Moment hierarchy for the spin-1 Heisenberg model on a six-coordinated tetragonal net, J = (1, 0.6)

Spins 1 sit on an infinite six-coordinated tetragonal net. Its 3D cell has eight sites (A1 to A8), and A2(1,0,0) is A2 shifted by (1,0,0) cells. Each cell's 24 bonds form two symmetry classes:
class 1, J₁ = 1: A1–A2, A1–A2(1,0,0), A1–A4, A1–A4(0,−1,0), A2–A5, A2–A5(0,−1,0), A3–A6, A3–A6(1,0,0), A3–A8, A3–A8(0,−1,0), A4–A5, A4–A5(1,0,0), A6–A7, A6–A7(0,−1,0), A7–A8, A7–A8(−1,0,0) (making sheets)
class 2, J₂ = 0.6: A1–A3, A1–A7(0,0,−1), A2–A6(0,1,0), A2–A8(−1,0,−1), A3–A5(0,−1,1), A4–A6(1,1,−1), A4–A8, A5–A7(0,1,0) (making chains)
H = Σ J Sᵢ·Sⱼ counts each bond once, with ħ = 1. Bound the ground-state energy per site, e.

Bounds and proved ranges are rounded outwards (lower ends down, upper ends up), and a tiny safety margin can shift even round values. Gaps and percentages come from the printed numbers.

Let c₁, c₂ be the means of ⟨S·S⟩ over each class. Then e = 2c₁ + 0.6 c₂. Squares give a first bound. Their four-spin terms cancel by S×S = iS, and an unbonded pair is given its extreme S·S.
Let S be A1's spin, and L₁ the sum over A2, A2(1,0,0), A4, A4(0,−1,0) and L₂ the sum over A3, A7(0,0,−1). For U = −6.07 S − L₁ − 0.58 L₂ + iS×(L₁ + 0.58 L₂) and V = 6.07 + S·(L₁ + 0.58 L₂),
  0 ≤ U†·U + V² = 110.5347 + 33.42 S·L₁ + 20.1144 S·L₂ + 3L₁² + 3.48 L₁·L₂ + 1.0092 L₂².
On average S·L₁ = 4c₁, S·L₂ = 2c₂, L₁² ≤ 20, L₁·L₂ ≤ 8 and L₂² ≤ 6, so 133.68 c₁ + 40.2288 c₂ ≥ −204.4299.
Multiplying by 0.01496 gives e ≥ −3.05828 + R, with the remainder R = 0.00015 c₁ − 0.00183 c₂ (rounded away from zero). Since c₁ ≥ −2 and c₂ ≤ 1, R ≥ −0.00213. So e ≥ −3.0605.

Any state bounds e from above. These repeat a unit along the given cell vectors, perhaps with commuting or disjoint gates on top, so that interval arithmetic can evaluate them on the infinite lattice.
optimized unit | repeated by | e ≤
eight unentangled spins | (1,0,0) (0,1,0) (0,0,1) | −2.6 + 10⁻⁶
eight spins with 24 commuting gates exp(−iθSᶻSᶻ), one a bond, in local axes | (1,0,0) (0,1,0) (0,0,1) | −2.8373
two 8-site clusters | (1,0,0) (0,2,0) (0,0,1) | −2.7366
two 8-site clusters joined by four 3-site and two 2-site gates | (1,1,0) (1,0,−1) (1,−1,0) | −2.8011

The matrix ⟨P†Q⟩ over any list of operators is positive semidefinite in every state. A ground state averaged over symmetries keeps its energy, so entries can be equated under translations and 16 point operations, and many vanish or coincide by spin symmetries and time reversal. Optimizing over the remaining entries, or moments, is a semidefinite program, whose dual certificate is verified in interval arithmetic. The list is centred on A1, with 1 included, and reach is the sum of an operator's sites' distances from the centre, in bonds. For example, with A1, A2, A3 as sites 0 to 2, the matrix's real part, summed over components, includes
P \ Q | S₀ | S₁ | S₂ | iS₀×S₁ | iS₀×S₂
S₀ | 2 | c₁ | c₂ | −c₁ | −c₂
S₁ | c₁ | 2 | ⟨S₁·S₂⟩ | c₁ | 0
S₂ | c₂ | ⟨S₁·S₂⟩ | 2 | 0 | c₂
iS₀×S₁ | −c₁ | c₁ | 0 | 4 − c₁ − ⟨(S₀·S₁)²⟩ | 2⟨S₁·S₂⟩ − Re⟨(S₀·S₁)(S₀·S₂)⟩
iS₀×S₂ | −c₂ | 0 | c₂ | 2⟨S₁·S₂⟩ − Re⟨(S₀·S₁)(S₀·S₂)⟩ | 4 − c₂ − ⟨(S₀·S₂)²⟩

rung | operators added (how many) | moments | e ≥ | relative gap to −2.8373 | uncertified c₁, c₂ | seconds
1 | Sᵢ to reach 1 (7) | 11 | −5.2001 | 83% | −2.000, −2.000 | <0.1
2 | Sᵢ to reach 2 (29) | 63 | −5.2001 | 83% | −2.000, −2.000 | <0.1
3 | Sᵢ·Sⱼ on bonds to reach 3 (36) | 236 | −5.2001 | 83% | −2.000, −2.000 | <0.1
4 | Sᵢ×Sⱼ on bonds to reach 1 (6) | 236 | −3.0768 | 8.4% | −1.206, −1.109 | <0.1
5 | rank-2 SᵢSⱼ on bonds to reach 1 (6) | 236 | −3.0768 | 8.4% | −1.206, −1.109 | <0.1
6 | products of spins two steps apart to reach 2 (111) | 1221 | −2.9566 | 4.2% | −1.166, −1.042 | 0.6
7 | three-spin products to reach 2 (60) | 1368 | −2.9498 | 4.0% | −1.163, −1.038 | 1
8 | Sᵢ to reach 3 (83); Sᵢ×Sⱼ on bonds to reach 3 (36); rank-2 SᵢSⱼ on bonds to reach 3 (36) | 2927 | −2.9099 | 2.6% | −1.146, −1.029 | 7
Rank 2 is the symmetric traceless part of the tensor product, and pairs two steps apart get all three products. Three-spin products live on connected triples, as Sᵢ(Sⱼ·Sₖ) and Sᵢ·(Sⱼ×Sₖ). The levels of a six-arm star require 4c₁ + 2c₂ ≥ −7, but rungs 1, 2, 3, 4 and 5 have −12.000, −12.000, −12.000, −7.042 and −7.042. Rung 6 has −6.748.

Starting from rung 7's −2.9498, each group of operators is either dropped or extended by one shell, and the extensions' gains were used to choose rung 8:
operators | e ≥ if dropped | next reach (how many) | moments | e ≥ if extended
Sᵢ | −3.0656 | 3 (83) | 2447 | −2.9179
Sᵢ·Sⱼ on bonds | −2.9595 | 5 (138) | 2955 | −2.9495
Sᵢ×Sⱼ on bonds | −2.9929 | 3 (36) | 2253 | −2.9208
rank-2 SᵢSⱼ on bonds | −2.9498 | 3 (36) | 2253 | −2.9498
products of spins two steps apart | −3.0471 | not run | – | –
three-spin products | −2.9566 | not run | – | –
Dropping Sᵢ costs most, 0.1158 or 103% of that rung's gap. Of the extensions that were run, that of Sᵢ gains most, 0.0319 or 28% of that rung's gap. Adding Sᵢ×Sⱼ on bonds gained 2.1233 at first, but only 0.0431 of that is lost by dropping them now.

Rung 8 raises the −3.0605 worked out above to −2.9099, with a separate certificate that isn't printed. So −2.9099 ≤ e ≤ −2.8373, which is 0.2373 to 0.3099 below the unentangled state's −2.6. Quantum Monte Carlo on 1152 sites at temperature 1/20 gives an uncertified −2.8708 ± 0.0005, 54% of the way from the lower bound to the upper. Minimizing and maximizing a mean under rung 7 and e ≤ −2.8373 bounds it too.
symmetry-averaged mean | rung 8, uncertified | best trial state | proved range
c₁ | −1.146 | −1.112 | −1.205 to −1.046
c₂ | −1.029 | −1.023 | −1.242 to −0.714
S·S on A1–A5(0,−1,0) (2 steps) | 0.944 | not run | ≥ 0.661
S·S on A1–A8 (2 steps) | 0.917 | not run | ≥ 0.595
S·S on A1–A7 (3 steps) | −0.914 | not run | −1.278 to −0.322
S·S on A1–A3(0,1,0) (3 steps) | −0.910 | not run | −1.302 to −0.318
S·S on A1–A8(−1,0,0) (4 steps) | 0.924 | not run | not run

At other values of J₂, rung 7 and a state with commuting gates, its repeating unit and angles chosen afresh for each row, give these bounds, beside the rung's uncertified means:
J₂ | e ≥ | e ≤ | relative gap | c₁ | c₂ | S·S on A1–A5(0,−1,0)
0 | −2.4239 | −2.2649 | 7.0% | −1.21 | 0.00 | 0.94
0.2 | −2.5627 | −2.4453 | 4.8% | −1.19 | −0.87 | 0.95
0.4 | −2.7482 | −2.6367 | 4.2% | −1.18 | −0.97 | 0.95
0.8 | −3.1625 | −3.0455 | 3.8% | −1.15 | −1.09 | 0.95
1 | −3.3838 | −3.2601 | 3.8% | −1.13 | −1.12 | 0.95
1.4 | −3.8462 | −3.7041 | 3.8% | −1.09 | −1.18 | 0.94